Moment hierarchy for the mixed-spin (2, 1/2) Heisenberg model on a bond-depleted simple cubic lattice, J = (1, 1)

Spins 2 (A sites) and 1/2 (B sites) sit on an infinite simple cubic lattice with 1/2 of its bonds removed. Its 3D cell has eight sites (A1 to A4, B1 to B4), and B2(1,0,1) is B2 shifted by (1,0,1) cells. Each cell's twelve bonds form two symmetry classes:
class 1, J₁ = 1: A1–A2, A1–A4, A2–A3, A3–A4 (making squares)
class 2, J₂ = 1: A1–B2(1,0,1), A1–B3, A2–B1, A2–B4(1,0,0), A3–B2, A3–B3(1,−1,0), A4–B1(1,−1,1), A4–B4 (making chains)
H = Σ J Sᵢ·Sⱼ counts each bond once, with ħ = 1. Bound the ground-state energy per site, e.

Bounds and proved ranges are rounded outwards (lower ends down, upper ends up). Gaps and percentages come from the printed numbers.

Let c₁, c₂ be the means of ⟨S·S⟩ over each class. Then e = 0.5 c₁ + c₂. Squares give a first bound. Their four-spin terms cancel by S×S = iS, and an unbonded pair is given its extreme S·S.
Let S be A1's spin, and L₁ the sum over A2, A4 and L₂ the sum over B2(1,0,1), B3. For U = −5.4 S − 1.7 L₁ − 2L₂ + iS×(0.9 L₁ + L₂) and V = 10.8 + S·(0.9 L₁ + L₂),
  0 ≤ U†·U + V² = 291.6 + 43.65 S·L₁ + 49S·L₂ + 7.75 L₁² + 17.6 L₁·L₂ + 10L₂².
On average S·L₁ = 2c₁, S·L₂ = 2c₂, L₁² ≤ 20, L₁·L₂ ≤ 4 and L₂² ≤ 2, so 87.3 c₁ + 98c₂ ≥ −537.
Let S be B1's spin, and L₂ the sum over A2, A4(−1,1,−1). For U = −5S − 0.5 L₂ + iS×L₂ and V = 2.5 + S·L₂,
  0 ≤ U†·U + V² = 25 + 18S·L₂ + L₂².
On average S·L₂ = 2c₂ and L₂² ≤ 20, so 36c₂ ≥ −45.
Multiplying by 0.005727 and 0.01219 and adding gives e ≥ −3.62395 + R, with the remainder R = 0.00004 c₁ − 0.00009 c₂ (rounded away from zero). Since c₁ ≥ −6 and c₂ ≤ 1, R ≥ −0.00033. So e ≥ −3.6243.

Any state bounds e from above. These repeat a unit along the given cell vectors, perhaps with commuting or disjoint gates on top, so that interval arithmetic can evaluate them on the infinite lattice.
optimized unit | repeated by | e ≤
eight unentangled spins | (1,0,0) (0,1,0) (0,0,1) | −3 + 10⁻⁶
eight spins with 12 commuting gates exp(−iθSᶻSᶻ), one a bond, in local axes | (1,0,0) (0,1,0) (0,0,1) | −3.3268
two 8-site clusters | (1,0,0) (1,−1,2) (0,1,0) | −3.3488
one 8-site cluster joined by four 2-site gates | (1,0,0) (0,1,0) (0,0,1) | −3.4299

The matrix ⟨P†Q⟩ over any list of operators is positive semidefinite in every state. A ground state averaged over symmetries keeps its energy, so entries can be equated under translations and 16 point operations, and many vanish or coincide by spin symmetries and time reversal. Optimizing over the remaining entries, or moments, is a semidefinite program, whose dual certificate is verified in interval arithmetic. Lists are centred on A1 and B1, with 1 included, and reach is the sum of an operator's sites' distances from the centre, in bonds. For example, with A1, A2, B3 as sites 0 to 2, the matrix's real part, summed over components, includes
P \ Q | S₀ | S₁ | S₂ | iS₀×S₁ | iS₀×S₂
S₀ | 6 | c₁ | c₂ | −c₁ | −c₂
S₁ | c₁ | 6 | ⟨S₁·S₂⟩ | c₁ | 0
S₂ | c₂ | ⟨S₁·S₂⟩ | 3/4 | 0 | c₂
iS₀×S₁ | −c₁ | c₁ | 0 | 36 − c₁ − ⟨(S₀·S₁)²⟩ | 6⟨S₁·S₂⟩ − Re⟨(S₀·S₁)(S₀·S₂)⟩
iS₀×S₂ | −c₂ | 0 | c₂ | 6⟨S₁·S₂⟩ − Re⟨(S₀·S₁)(S₀·S₂)⟩ | 3 − (1/2)c₂

rung | operators added (how many at each centre) | moments | e ≥ | relative gap to −3.4299 | uncertified c₁, c₂ | seconds
1 | Sᵢ to reach 1 (5+3) | 6 | −5.1214 | 49% | −6.00, −2.12 | <0.1
2 | Sᵢ to reach 5 (92+75) | 211 | −5.1214 | 49% | −6.00, −2.12 | 0.1
3 | Sᵢ·Sⱼ on bonds to reach 5 (24+22) | 278 | −4.3562 | 27% | −6.00, −1.36 | 0.2
4 | Sᵢ×Sⱼ on bonds to reach 5 (24+22) | 403 | −3.5053 | 2.2% | −4.71, −1.15 | 0.3
5 | rank-2 SᵢSⱼ on bonds to reach 5 (24+22) | 403 | −3.5053 | 2.2% | −4.71, −1.15 | 0.4
6 | products of spins two steps apart to reach 2 (39+21) | 611 | −3.4868 | 1.7% | −4.68, −1.15 | 0.6
7 | three-spin products to reach 4 (60+28) | 1348 | −3.4743 | 1.3% | −4.67, −1.14 | 2
8 | Sᵢ to reach 7 (211+203); Sᵢ×Sⱼ on bonds to reach 9 (104+82); products of spins two steps apart to reach 4 (99+75); three-spin products to reach 5 (84+52) | 4369 | −3.4646 | 1.0% | −4.67, −1.13 | 49
Rank 2 is the symmetric traceless part of the tensor product, and pairs two steps apart get all three products. Three-spin products live on connected triples, as Sᵢ(Sⱼ·Sₖ) and Sᵢ·(Sⱼ×Sₖ). The levels of a two-arm star require 2c₁ ≥ −10, but rungs 1, 2 and 3 have −12.00, −12.00 and −12.00. Rung 4 has −9.42.

Starting from rung 7's −3.4743, each group of operators is either dropped or extended by one shell, and the extensions' gains were used to choose rung 8:
operators | e ≥ if dropped | next reach (how many) | moments | e ≥ if extended
Sᵢ | −3.5179 | 6 (143+133) | 1834 | −3.4709
Sᵢ·Sⱼ on bonds | −3.4769 | 7 (52+40) | 1511 | −3.4743
Sᵢ×Sⱼ on bonds | −3.5082 | 7 (52+40) | 1673 | −3.4703
rank-2 SᵢSⱼ on bonds | −3.4743 | 7 (52+40) | 1836 | −3.4743
products of spins two steps apart | −3.4823 | 4 (99+75) | 1813 | −3.4729
three-spin products | −3.4868 | 5 (84+52) | 1669 | −3.4738
Dropping Sᵢ costs most, 0.0436 or 98% of that rung's gap. Of the extensions that were run, that of Sᵢ×Sⱼ on bonds gains most, 0.004 or 9.0% of that rung's gap. Adding Sᵢ·Sⱼ on bonds gained 0.7652 at first, but only 0.0026 of that is lost by dropping them now.

Rung 8 raises the −3.6243 worked out above to −3.4646, with a separate certificate that isn't printed. So −3.4646 ≤ e ≤ −3.4299, which is 0.4299 to 0.4646 below the unentangled state's −3. Quantum Monte Carlo on 1152 sites at temperature 1/20 gives an uncertified −3.4393 ± 0.0008, 73% of the way from the lower bound to the upper. Minimizing and maximizing a mean under rung 7 and e ≤ −3.4299 bounds it too.
symmetry-averaged mean | rung 8, uncertified | best trial state | proved range
c₁ | −4.668 | −4.631 | −4.824 to −4.445
c₂ | −1.131 | −1.114 | −1.207 to −1.017
S·S on A1–A3 (2 steps) | 3.885 | not run | ≥ 3.574
S·S on A1–B1 (2 steps) | 0.890 | not run | 0.773 to 0.964
S·S on A1–B2 (3 steps) | −0.881 | not run | −1.056 to −0.664
S·S on A1–A2(−1,0,0) (3 steps) | −2.872 | not run | −3.712 to −1.689
S·S on A1–B1(0,0,1) (4 steps) | 0.750 | not run | not run

At other values of J₂, rung 7 and a state with commuting gates, its repeating unit and angles chosen afresh for each row, give these bounds, beside the rung's uncertified means:
J₂ | e ≥ | e ≤ | relative gap | c₁ | c₂ | S·S on A1–A3
0.25 | −2.6717 | −2.5108 | 6.4% | −4.87 | −0.94 | 3.98
0.5 | −2.9229 | −2.7740 | 5.4% | −4.79 | −1.05 | 3.95
0.75 | −3.1936 | −3.0472 | 4.8% | −4.73 | −1.11 | 3.92
1.25 | −3.7614 | −3.6108 | 4.2% | −4.63 | −1.16 | 3.86
1.5 | −4.0526 | −3.8980 | 4.0% | −4.59 | −1.17 | 3.84
2 | −4.6435 | −4.4794 | 3.7% | −4.53 | −1.19 | 3.80